Lower bounds from smaller clusters, for charges (−1, −1, +4, −1) of masses (1.5, 1.5, 1, 1) in a plane

Four point charges move in a continuous plane, with H = Σ pᵢ²/2mᵢ + Σᵢ<ⱼ qᵢqⱼ/rᵢⱼ and ħ = 1. Particles 1 to 4 have charges −1, −1, +4, −1 and masses 1.5, 1.5, 1, 1. E is the bottom of the spectrum, at zero total momentum, with identical particles symmetric in space. Labels such as 13 name groups of particles. Bound E by splitting H.

Bounds are rounded outwards (lower ones down, upper ones up), with each ν in the sums over pairs rounded down. Gaps, and percentages of them, come from the printed numbers.

If H is split into pieces, E is at least the sum of their ground energies. An attraction −g/r with kinetic energy νk²/2, where the momentum k is conjugate to the separation, has the ground energy −2g²/ν. An isolated pair has ν = 1/mᵢ + 1/mⱼ:
attracting pairs | g | ν | energy alone
13, 23 | 4 | 5/3 | −19.2
34 | 4 | 2 | −16

Drop the repulsions (12, 14, 24) and divide each particle's kinetic energy equally among its attractions. Rounded down, the pairs get ν₁₃ = ν₂₃ = 1; ν₃₄ = 4/3, so E ≥ −2[2 × 16/1 + 16/(4/3)] = −88.00. Better, particle 3 gives 0.44 to 13, 0.45 to 23 and 0.11 to 34. Then ν₁₃ = 1.106; ν₂₃ = 1.116; ν₃₄ = 1.11, and E ≥ −2[16/1.106 + 16/1.116 + 16/1.11] ≥ −86.44.

At zero total momentum p₁ can be eliminated, and any combination Σcₙpₙ with cⱼ − cᵢ = 1 (and c₁ = 0) is conjugate to the separation of i and j. A semidefinite program picks
k₁₃ = 0.68p₂ + p₃ + 0.68p₄, ν₁₃ = 1.425
k₂₃ = −0.68p₂ + 0.32p₃ − 0.01p₄, ν₂₃ = 1.425
k₃₄ = −0.23p₃ + 0.77p₄, ν₃₄ = 1.692
To three decimals, Σνk² is 1.318p₂² + 1.66p₃² + 1.662p₄² + 1.318p₂·p₃ + 1.337p₂·p₄ + 1.33p₃·p₄, and twice the kinetic energy is 1.333p₂² + 1.667p₃² + 1.667p₄² + 1.333p₂·p₃ + 1.333p₂·p₄ + 1.333p₃·p₄. Unrounded, the latter minus the former is positive semidefinite. So E ≥ −2[2 × 16/1.425 + 16/1.692] ≥ −63.83.

A triple can also keep part of a repulsion. Each takes a positive part of the kinetic form, which fixes its three ν (rounded here, with their shares of the isolated values; the rest of each is spent in triples that lack that pair). Its energy is at least inf (hφ)/φ for its Hamiltonian h and any φ > 0 (Barta). Here log φ is a polynomial of 255 terms in compactified distances, and Bernstein expansions verify the infimum. With optimized shares:
123: potential −2.16/r₁₃ − 2.16/r₂₃ + 1/r₁₂, with ν₁₃ = 0.8730 (52%), ν₂₃ = 0.8730 (52%), ν₁₂ = 0.5268 (40%). Its pair 13 alone would have −10.69, and the triple is above −17.166.
134 (and likewise 234): potential −1.84/r₁₃ − 2/r₃₄ + 1/r₁₄, with ν₁₃ = 0.7354 (44%), ν₃₄ = 0.9545 (48%), ν₁₄ = 0.6154 (37%). Its pair 13 alone would have −9.208, and the triple is above −13.442.
So E ≥ −17.166 − 2 × 13.442 ≥ −44.05.

From above, 200 correlated Gaussians give E ≤ −42.90, in ball arithmetic. Relative to that energy:
pieces | E ≥ | gap | seconds
pairs, equal shares | −88.00 | 105% | –
pairs, tuned shares | −86.44 | 101% | –
pairs, mixed momenta | −63.83 | 49% | 0.03
triples | −44.05 | 2.7% | 79
Thus −44.05 ≤ E ≤ −42.90, from the row for triples. Triples close 95% of the gap that pairs leave.

The rest is uncertified. The triples' own trial energies add up to −43.78, so up to about 23% of their gap comes from bounding them, and the rest from the splitting. With the repulsions dropped, the best triples would give about −62.2. In the Gaussian state the repulsion is 5.73 (12) and 9.68 (14, 24), or 74% of the pairs' gap of 20.93. Each triple's mean in that state exceeds its bound. The last column is the loss, relative to |E|, of the best splitting without that triple and its copies.
triple | mean | excess, over all copies | loss without it
123 | −16.780 | 0.386 | 16%
134 (×2) | −13.063 | 0.758 | 27%

The relaxations' optimal ⟨1/r⟩, beside the Gaussian state's:
pairs | coupling | pairs' optimum | triples' optimum | Gaussians
12 | +1 | dropped | 5.6 | 5.73
13, 23 | −4 | 11.2 | 9.2 | 9.11
14, 24 | +1 | dropped | 4.6 | 4.84
34 | −4 | 9.46 | 7.2 | 7.09